A donor in a prolate valley and a parabolic well

The masses along x, y and z are 1, 1 and 5. In effective atomic units H = ½p_x² + ½p_y² + 0.1p_z² + 0.001z² − 1/r. Enclose E, the lowest level with L_z = m = 1 and even parity under z → −z, in the 3D continuum.

Bounds are rounded outwards (lower ones down, upper ones up). Gaps and percentages come from the printed numbers.

Without the attraction the spectrum starts at E₀ = 0.01, the zero-point energy of the well.

Lowering every inverse mass to 0.2 and dropping the harmonic term leaves a Coulomb level with n = 2, so E ≥ −1/(2·0.2·2²) ≥ −0.6250. The kinetic energy contains 0.1(p_x² + p_y² + p_z²) and 0.4(p_x² + p_y²). Each can take part of the charge, as a Coulomb problem in 3 and 2 dimensions with n ≥ 2 and 3/2. Shares in the ratio 0.8 : 1.8 give E ≥ −1/5.2 ≥ −0.1924. From above, the trial function r e^(−λr) with nℓ = 2p has ⟨H⟩ = 0.42λ² − 0.5λ + 0.0015/λ², and λ = 0.61 gives E ≤ −0.1446.

To prove E ≥ ε, show that H − ε has no negative eigenvalue. For a share t of the kinetic energy, write H − ε = [t(p² + λ²)/2 − 1/r] + W. The bracket is diagonal in the Sturmians, which are Coulomb functions with the common exponent λ and ⟨1/r⟩ = 1. Its entries are tλn − 1, with n = radial nodes + ℓ + 1, so only the first few are negative. W is a sum of squares ‖Xψ‖². Projecting each Xψ on a few Sturmians can only lower it, and leaves a finite matrix (Bazley–Fox).

Take t = 0.2, λ = 1.35 and ε = −0.1823, so that W = 0.4(p_x² + p_y²) + 0.001z² + 0.00005. Drop the last term, which is positive. Let c₁ to c₈ be ψ's coefficients on (nℓ) = 2p, 3p, 4p, 4f, 5p, 5f, 6p, 6f. The bracket is nonnegative on all others, and on these it gives
  −0.46c₁² − 0.19c₂² + 0.08c₃² + 0.08c₄² + 0.35c₅² + 0.35c₆² + 0.62c₇² + 0.62c₈².
Projected on n ≤ 4, the term in p_x² + p_y² adds
  0.8400(c₁ + (3/7)c₂ − (2√10/35)c₃ + 0.3794c₄ − (3√5/70)c₅ + (6√30/245)c₆)²
  + 0.9257(c₂ + (√10/10)c₃ − (√15/210)c₄ − (√5/10)c₅ + (2√30/35)c₆)²
  + 0.6480(c₃ − (√6/42)c₄ + (√2/2)c₅ − (2√3/21)c₆)²
  + 0.3086(c₄ + (√2/4)c₆)²
  + 0.2700(c₅)²
  + 0.2700(c₆)².
The term in z² adds
  0.001219(c₁ − (3/2)c₂ + (3√10/10)c₃ + (8√15/15)c₄ − (√5/10)c₅ − (2√30/15)c₆)²
  + 0.002134(c₂ − (3√10/5)c₃ − 1.180c₄ + (3√5/5)c₅ + 2.295c₆ − (2√35/35)c₇ − (8√15/35)c₈)².
The sum has the diagonal 0.381, 0.895, 0.857, 0.520, 1.00, 0.794, 0.620, 0.622. Eliminating c₈ down to c₁ gives the pivots 0.622, 0.620, 0.794, 0.976, 0.493, 0.685, 0.561, 0.0042. With no negative pivots, E ≥ −0.1823.

Now every square is projected on n ≤ N + 1 and ℓ ≤ max ℓ + 1. The upper bound is Rayleigh–Ritz's on n ≤ N, with its own λ, and both are checked in interval arithmetic.
N | max ℓ | functions | λ | t | lower | upper | gap/binding | seconds, given λ
2 | 1 | 1 | 1.4 | 0.19 | −0.201 | −0.144 | 0.34 | 0.03
3 | 2 | 2 | 1 | 0.19 | −0.178 | −0.144 | 0.20 | 0.03
4 | 3 | 4 | 1.2 | 0.2 | −0.1637 | −0.1573 | 0.038 | 0.03
6 | 5 | 9 | 1.2 | 0.19 | −0.16027 | −0.15944 | 0.0049 | 0.03
8 | 7 | 16 | 1.2 | 0.19 | −0.159930 | −0.159787 | 8.4e-4 | 0.03
11 | 10 | 30 | 1.5 | 0.14 | −0.159872 | −0.159849 | 1.4e-4 | 0.03
15 | 14 | 56 | 1.5 | 0.14 | −0.15986171 | −0.15986041 | 7.7e-6 | 0.04
21 | 18 | 108 | 2 | 0.082 | −0.159860926 | −0.159860850 | 4.5e-7 | 0.05
The binding energy obeys 0.169860850 ≤ E₀ − E ≤ 0.169860926, and relative gaps use its lower end. The earlier lower bounds fall short of the best upper one by 274% (heaviest mass), 19% (split charge) and 13% (the worked projection).

At N = 11 and ε = −0.159872, W = 0.43(p_x² + p_y²) + 0.03|p_z − 0.1iz|² + 0.0007z² + 0.005372. Without the term in p_x² + p_y², the bound is −0.83; without |p_z − 0.1iz|², the bound is −0.1643; without z², the bound is −0.16084.

Keeping only the lowest angular momenta, at N = 11 and the same λ, with t searched afresh:
max ℓ | its weight in ψ at N = 21 (uncertified) | lower | upper
1 | 0.9005 | −0.179 | −0.144
3 | 0.0891 | −0.1618 | −0.1575
5 | 0.0093 | −0.16009 | −0.15951
7 | 9.8e-4 | −0.159893 | −0.159812

The best Ritz function's moments (uncertified), with the first trial's in brackets, are ⟨1/r⟩ ≈ 0.325 (0.305), ⟨x² + y²⟩ ≈ 16.9 (16.1), ⟨z²⟩ ≈ 1.35 (4.03), ⟨p_x² + p_y²⟩ ≈ 0.287 (0.298) and ⟨p_z²⟩ ≈ 0.206 (0.0744).

Other levels, bounded the same way:
sector | level | lower | upper | level − E ≥ | ≤
m = 0, even in z | 1 | −0.79094 | −0.79092 | −0.63108 | −0.63105
m = 2, even in z | 1 | −0.06221 | −0.06220 | 0.09765 | 0.09767

Varying the coefficient of z²:
coefficient of z² | E₀ | binding at least | at most
0.00016 | 0.004 | 0.16502 | 0.16503
0.00064 | 0.008 | 0.16835 | 0.16836
0.001 | 0.01 | 0.16986 | 0.16987
0.00256 | 0.016 | 0.17385 | 0.17386